Ground-state bootstrap of a pair of quartic oscillators

On the whole of ℝ², with ħ = 1, H = 0.5p_x² + 0.25p_y² + V and
  V = 0.25(x⁴ + y⁴) + 0.25(x² − y²)².
Bound the ground energy E₀ on both sides.

Bounds, including derived ones, are rounded outwards (lower ones down, upper ones up). Widths, growth factors and percentages come from the printed numbers, and keep two significant digits.

Expanded, V = 0.5x⁴ − 0.5x²y² + 0.5y⁴. The ground state is invariant under y → −y and x → −x. The partial derivatives of V are
  V_x = 2x³ − xy²
  V_y = −x²y + 2y³
Stationarity, ⟨[H, O]⟩ = 0, gives
  O = xp_x: ⟨p_x²⟩ = 2⟨x⁴⟩ − ⟨x²y²⟩
  O = yp_y: ⟨p_y²⟩ = −2⟨x²y²⟩ + 4⟨y⁴⟩
So E₀ = ⟨ε⟩, with ε = 1.5x⁴ − 1.5x²y² + 1.5y⁴.

Every state has ⟨O†O⟩ ≥ 0, and the ground state also has ⟨O†[H, O]⟩ ≥ 0, as O cannot lower its energy. For O = ∂_x + W, with a polynomial W, these are ⟨P⟩ ≥ 0 and ⟨N⟩ ≥ 0, where
  P = xV_x + W² − W_x, N = ½V_xx − 2WV_x + 0.5W_x² + 0.25W_y², and likewise in the other variables, with their own ⟨p²⟩ from above as the first term of P.

From below:
  O = ∂_x + 0.8x: P₁ = 2x⁴ − x²y² + 0.64x² − 0.8
  O = ∂_y + 0.9y: P₂ = −2x²y² + 4y⁴ + 0.81y² − 0.9
  ε − 0.5P₁ − 0.25P₂ = 0.5x⁴ − 0.5x²y² + 0.5y⁴ − 0.32x² − 0.2025y² + 0.625
This equals 0.47 + vᵀGv, where the positive pivots of G's Gaussian elimination show that it is a sum of squares:
  v = (y², x², 1), G = [0.5, −0.25, −0.10125; −0.25, 0.5, −0.16; −0.10125, −0.16, 0.155], pivots ≈ 0.50, 0.38, 0.016
Hence E₀ ≥ 0.47.

From above:
  O = ∂_x + 2.3x: N₃ = −9.2x⁴ + 4.6x²y² + 3x² − 0.5y² + 2.645
  O = ∂_y + 3y: N₄ = 6x²y² − 12y⁴ − 0.5x² + 3y² + 2.25
  −ε − 0.22N₃ − 0.17N₄ = 0.524x⁴ − 0.532x²y² + 0.54y⁴ − 0.575x² − 0.4y² − 0.9644
This equals −1.44 + vᵀGv:
  v = (y², x², 1), G = [0.54, −0.266, −0.2; −0.266, 0.524, −0.2875; −0.2, −0.2875, 0.4756], pivots ≈ 0.54, 0.39, 0.022
Hence E₀ ≤ 1.44.

From below:
  O = ∂_x + 0.87x + 0.44x³ − 0.28xy²: P₅ = 0.1936x⁶ − 0.2464x⁴y² + 0.0784x²y⁴ + 2.7656x⁴ − 1.4872x²y² − 0.5631x² + 0.28y² − 0.87
  O = ∂_x + 0.89x + 0.43x³ − 0.32xy²: N₆ = −1.72x⁶ + 2.14x⁴y² − 0.64x²y⁴ − 2.72795x⁴ + 1.4696x²y² + 0.0512y⁴ + 4.1481x² − 0.7848y² + 0.39605
  O = ∂_y + y − 0.29x²y + 0.69y³: P₇ = 0.0841x⁴y² − 0.4002x²y⁴ + 0.4761y⁶ − 2.58x²y² + 5.38y⁴ + 0.29x² − 1.07y² − 1
  O = ∂_y + 0.95y − 0.21x²y + 0.71y³: N₈ = −0.42x⁴y² + 2.26x²y⁴ − 2.84y⁶ + 0.011025x⁴ + 1.76455x²y² − 2.665775y⁴ − 0.59975x² + 4.01175y² + 0.225625
  ε − 0.61P₅ − 0.069N₆ − 0.304P₇ − 0.0516N₈ = 0.000584x⁶ − 0.0012504x⁴y² + 0.0013808x²y⁴ + 0.0018096y⁶ + 0.00064366x⁴ − 0.00094118x²y² − 0.00149881y⁴ + 0.0000592x² + 0.0016249y² + 0.7957303
This equals 0.7954 + Σ vᵀGv:
  v = (y², x², 1), G = [0.00130119, −0.00047059, −0.00008755; −0.00047059, 0.00064366, 0.0000296; −0.00008755, 0.0000296, 0.0003303], pivots ≈ 0.0013, 4.7×10⁻⁴, 3.2×10⁻⁴
  v = (xy², x³), G = [0.0013808, −0.0006252; −0.0006252, 0.000584], pivots ≈ 0.0014, 3.0×10⁻⁴
  v = (y³, y), G = [0.0018096, −0.0014; −0.0014, 0.0018], pivots ≈ 0.0018, 7.2×10⁻⁴
Hence E₀ ≥ 0.7954.

Give weight 1 to x and y and weight 2 to each momentum. Both conditions, for all O up to a total weight, and stationarity, for products of two such O, form a semidefinite program in the moments. Its least and greatest ⟨H⟩ bound E₀, and its duals are checked exactly. The width between the bounds is relative to the zero-point energy, E₀ − min V ≈ 0.806.

constraints | free moments | lower | upper | width | seconds
⟨V⟩ with position moments only | 5 | 0 | none | — | 0.03
weight 2, without ⟨O†[H, O]⟩ ≥ 0 | 5 | 0.487 | none | — | 0.02
weight 2 (8 operators) | 5 | 0.487 | 1.416 | 1.2 | 0.04
weight 3 (16 operators) | 10 | 0.8013 | 0.851 | 0.062 | 0.05
weight 4 (30 operators) | 16 | 0.805605 | 0.8068 | 0.0015 | 0.1
weight 5 (50 operators) | 25 | 0.80565331 | 0.8056571 | 4.7×10⁻⁶ | 0.2
weight 6 (80 operators) | 35 | 0.805653624 | 0.805653654 | 3.7×10⁻⁸ | 0.6

Trial states give E₀ ≤ 0.8080 (Hartree product) and E₀ ≤ 0.805653628 (44 oscillator states a variable). The bootstrap's upper bound passes the first at weight 4.

With constraints left out at weight 4, each bound's distance from the opposite end of the best interval, [0.805653624, 0.805653628], grows by the factor in brackets:

restriction | lower | upper
momenta appear in no product | 0.7971 (×180) | 1.416 (×530)
no O above weight 2 mixes variables | 0.8026 (×63) | 0.820 (×13)
⟨O†O⟩ only to weight 3 | 0.8016 (×83) | 0.825 (×17)
no O of weight 4 acts on x | 0.8030 (×55) | 0.837 (×27)
no O of weight 4 acts on y | 0.8032 (×50) | 0.831 (×22)

The same constraints bound other means. The further columns are uncertified.

mean of | certified at weight 4 | a loose optimum at weight 2, without ⟨O†[H, O]⟩ ≥ 0 | Hartree product state
x² | [0.3859, 0.3881] | 0.6051 | 0.39
y² | [0.3178, 0.3201] | 0.53 | 0.32
x²y² | [0.1321, 0.1342] | 0.32 | 0.12
x⁴ | [0.4000, 0.4011] | 0.3661 | 0.40
p_x² | [0.6674, 0.6686] | 0.41 | 0.67

The loose optimum has ⟨x⁴⟩/⟨x²⟩² = 1.00, as if |x| took a single value, while the true ratio is in [2.655, 2.694]. O = y + 0.03x²y − 0.09y³ has zero mean, ⟨O[H, O]⟩ ≤ 0.2176 and ⟨O²⟩ ≥ 0.2795, so E₁ − E₀ ≤ 0.779 (diagonalization gives 0.772). A Gaussian with variances 0.36 and 0.3 gives E₀ ≤ 0.8310, above the best upper bound by 3.1% of the zero-point energy.